The best shape of cluster for the attractive Hubbard model on the square lattice of plaquettes at n = 1

Spin-½ electrons move on an infinite two-dimensional lattice with sites A, B, C and D in each cell. Each cell's bonds, with the far end's cell offset in brackets, are of two types:
  α (in plaquettes): A–B, A–C, B–D, C–D, with t = 1
  β (between plaquettes): B–A(1,0), D–C(1,0), C–A(0,1), D–B(0,1), with t = 0.3
Each site has four bonds.

  H = −Σ_bonds t T_ij + Σ_sites (U/2) q_i²,

with T_ij = Σ_σ (c†_iσ c_jσ + h.c.) and q_i = n_i − 1. Here U = −3. There is n = 1 electron per site, and e is the ground-state energy per site.

Which of these clusters of four sites gives the highest lower bound on e? Sites are named by position, so B10 is site B of cell (1,0).
  (a) B00 D00 B01 A10
  (b) B01 D01 C10 A11
  (c) B00 D00 B01 C10
  (d) A00 B00 A10 C10
  (e) A00 B00 D00 C10
  (f) A00 B00 D00 A10
  (g) B00 D00 A10 C10

Bounds are rounded outwards (lower ones down, upper ones up), and a tiny safety margin can shift even round values. Gaps come from the printed numbers.

Averaging a ground state over the lattice's symmetries keeps its energy and gives equivalent terms equal means. All sites are equivalent. So if a cluster operator h has the same total coefficient, for each type of term, as one cell of H, then 4e = ⟨h⟩, which is at least the lowest level λ of h over all sectors of particle number and Sᶻ. Particle–hole symmetry makes a chemical potential unnecessary. A cluster's means refer to the lowest state of h, or to a mixture if there are several. A cell has four α bonds and four β bonds, so with the sites numbered as listed, equal weights are:
cluster | bonds | shape | weight of a bond (α, β) | of a site
(a) | α 12, β 14 23 | path | 4, 2 | 1
(b) | α 12, β 14 34 | path | 4, 2 | 1
(c) | α 12, β 23 24 | star | 4, 2 | 1
(d) | α 12 34, β 23 | path | 2, 4 | 1
(e) | α 12 23, β 34 | path | 2, 4 | 1
(f) | α 12 23, β 24 | star | 2, 4 | 1
(g) | α 12 34, β 13 24 | 4-ring | 2, 2 | 1

Upper bounds come from trial states. Uncorrelated sites, filled at random so as to minimize just the on-site terms, have energy −1.5. A Hartree–Fock state (densities that differ by up to 1.44 on equivalent sites) gives e ≤ −2.0794. Separate strips holding 3/4 of the bonds, in matrix-product states of bond dimension 120, give e ≤ −2.1200. A gap is the distance from a lower bound to −2.1200, relative to the energy −1.5 + 2.1200 = 0.6200 gained over the uncorrelated sites.

N lists the particle numbers in one optimal mixture, with uncertified probabilities.
cluster | equal weights | optimized weights | gap | N | seconds
(a) | −3.1938 | −2.9604 | 136% | 4 | <0.1
(b) | −3.2810 | −2.9630 | 136% | 2 (0.091), 3 (0.044), 4 (0.730), 5 (0.044), 6 (0.091) | <0.1
(c) | −3.1918 | −2.9247 | 130% | 2 (0.17), 3 (0.17), 4 (0.32), 5 (0.17), 6 (0.17) | <0.1
(d) | −2.9634 | −2.9604 | 136% | 4 | <0.1
(e) | −2.7823 | −2.7040 | 94% | 4 | <0.1
(f) | −2.6111 | −2.4587 | 55% | 2 (0.26), 3 (0.10), 4 (0.28), 5 (0.10), 6 (0.26) | <0.1
(g) | −2.8889 | −2.8889 | 124% | 4 | <0.1

Cluster (f) is best either way. More bonds do not settle it: (g) has 4, against 3 in (f). Reweighting helps (b) most, by 0.3180.

The weights of (b) round to
  h = −4 T_12 − 1.2 T_14 − 4.02 q_1² − 1.99 q_2² + 0.01 q_4².
With 0, 1, 2, … electrons the lowest levels are about −6.00, −7.51, −11.852, −11.852, −11.852, −11.852, −11.852, −7.51, −6.00. The proved minimum gives e ≥ −11.8524/4 = −2.9631. A separate certificate, not shown, has less rounded coefficients, and its own minimum over all particle numbers gives −2.9630.

The weights of (e) round to
  h = −1.4 T_12 − 2.6 T_23 − 1.2 T_34 − 0.42 q_1² − 2.76 q_2² − 2.58 q_3² − 0.24 q_4².
The levels are about −6.00, −7.11, −10.07, −10.25, −10.816, −10.25, −10.07, −7.11, −6.00. The proved minimum gives e ≥ −10.8159/4 ≥ −2.7040.

For (f), h is the sum over rows of the coefficient times the average of the operators.
operators | equal share | mean at equal shares (uncertified) | optimized coefficient, rounded
q_i², total −6:
  q_1², q_3² | 1/2 | 0.76 | −0.3
  q_2² | 1/4 | 0.61 | −5.72
  q_4² | 1/4 | 0.91 | 0.02
The terms that leave no choice add −4(T_12 + T_23)/2 − 1.2 T_24.
The levels are about −6.00, −7.24, −9.834, −9.836, −9.834, −9.836, −9.834, −7.24, −6.00. The proved minimum gives e ≥ −9.8362/4 ≥ −2.4591. A separate certificate with less rounded coefficients gives −2.4587. Equal weights let ⟨q_4²⟩ exceed ⟨q_2²⟩ by 0.30, and the optimum brings both to about 0.71.

The gap 0.3387 of (f) splits among the terms of H by the difference of their uncertified means:
term | coefficient per site | mean in the bound | in the best trial state | part of the gap
T_ij on α bonds | −1 | 1.175 | 0.872 | 0.303
T_ij on β bonds | −0.3 | 0.716 | 0.105 | 0.183
q_i² | −1.5 | 0.713 | 0.811 | −0.147

Two shapes can share H, each adding its own λ. Pairing (f) with (a), (b), (c), (d), (e) or (g) gains nothing at this precision.

Result: −2.4587 ≤ e ≤ −2.1200, a gap of 55%. The lower bound comes from the separate certificate for cluster (f). The best mean-field energy found, −2.0794, is too high by 0.0406 to 0.3793.

With U set to zero, the optimized bounds become (a) −2.0881, (b) −2.0881, (c) −2.0446, (d) −2.0881, (e) −1.8385, (f) −1.5363 and (g) −2.0001, so the lead is unchanged.